Seven spin-polarized electrons in a three-dimensional parabolic dot

N = 7 spin-polarized electrons have H = Σ½(pᵢ² + rᵢ²) + ΣV(rᵢⱼ) on ℝ³, in oscillator units, with V = 10/r for each of 21 pair distances r. This is Hooke's atom with ω = 1/100 in atomic units. E is the ground-state energy.

Bounds are rounded outwards (lower ones down, upper ones up). Gaps come from the printed numbers.

Filling shells gives 1 × 1.5 + 3 × 2.5 + 3 × 3.5 = 19.5 for V = 0, of which 18 is internal. Keeping fractions x of the internal kinetic energy and y of the trap leaves 18√(xy).

Tangent: convexity in r² gives 1/r ≥ 3/(2 × 4.3) − r²/(2 × 4.3³). Over 21 pairs that uses 7 × 10/4.3³ = 0.88043 of the trap, so E ≥ 1.5 + 18√0.11957 + 315/4.3, at least 80.98.

Pairs: give them 0.9 of the kinetic energy and 0.99 of the trap, as 1.8p²/7 + 0.99r²/14 + 10/r each. Its levels are certified to be at least 3.8948 in odd states. So E ≥ 1.5 + 18√(0.1 × 0.01) + 21 × 3.8948 ≥ 83.86. Giving them everything, as Hall and Post do, yields 83.92, which is better.

Onsager: centre a countercharge 7 on the centre of mass, ρ = 0, filling a ball of radius 4.3. Its potential is at least 10.5(1 − ρ²/55.47)/4.3, and its self-energy is 29.4/4.3. Spreading each electron in a ball of radius 4.3/∛7 costs at most 0.9∛7/4.3. As field energy is positive, ΣV + 0.88043 × ½Σρᵢ² ≥ 10 × (10.256 − 2.803) up to rounding, so E ≥ 1.5 + 18√0.11957 + 74.530, at least 82.25.

From above, average the C(6, 3) determinants of least quanta at internal frequency Ω. By relative quanta q, with 1/r in units of √(Ω/2π):
q | pairs | ⟨1/r⟩ | product
1 | 63/4 | 4/3 | 21.000
3 | 21/4 | 1 | 5.250
The sum is 26.250, so the energy is 1.5 + 9(Ω + 1/Ω) + 104.722√Ω, and Ω = 0.29 gives E ≤ 91.54.

Relative to the shift 91.54 − 19.5, the gaps are 15% for the tangent, 11% for pairs and 13% for Onsager, so 83.92 ≤ E ≤ 91.54.

For other N:
N | free | tangent point | tangent bound | radius | Onsager | Ω | upper
3 | 6.5 | 3.35 | 17.18 | 3.4 | 16.30 | 0.41 | 18.85
6 | 16 | 4.1 | 61.59 | 4.1 | 61.80 | 0.31 | 69.34
8 | 23 | 4.45 | 102.40 | 4.45 | 105.10 | 0.27 | 116.09
14 | 48 | 5.3 | 270.40 | 5.3 | 288.38 | 0.22 | 310.96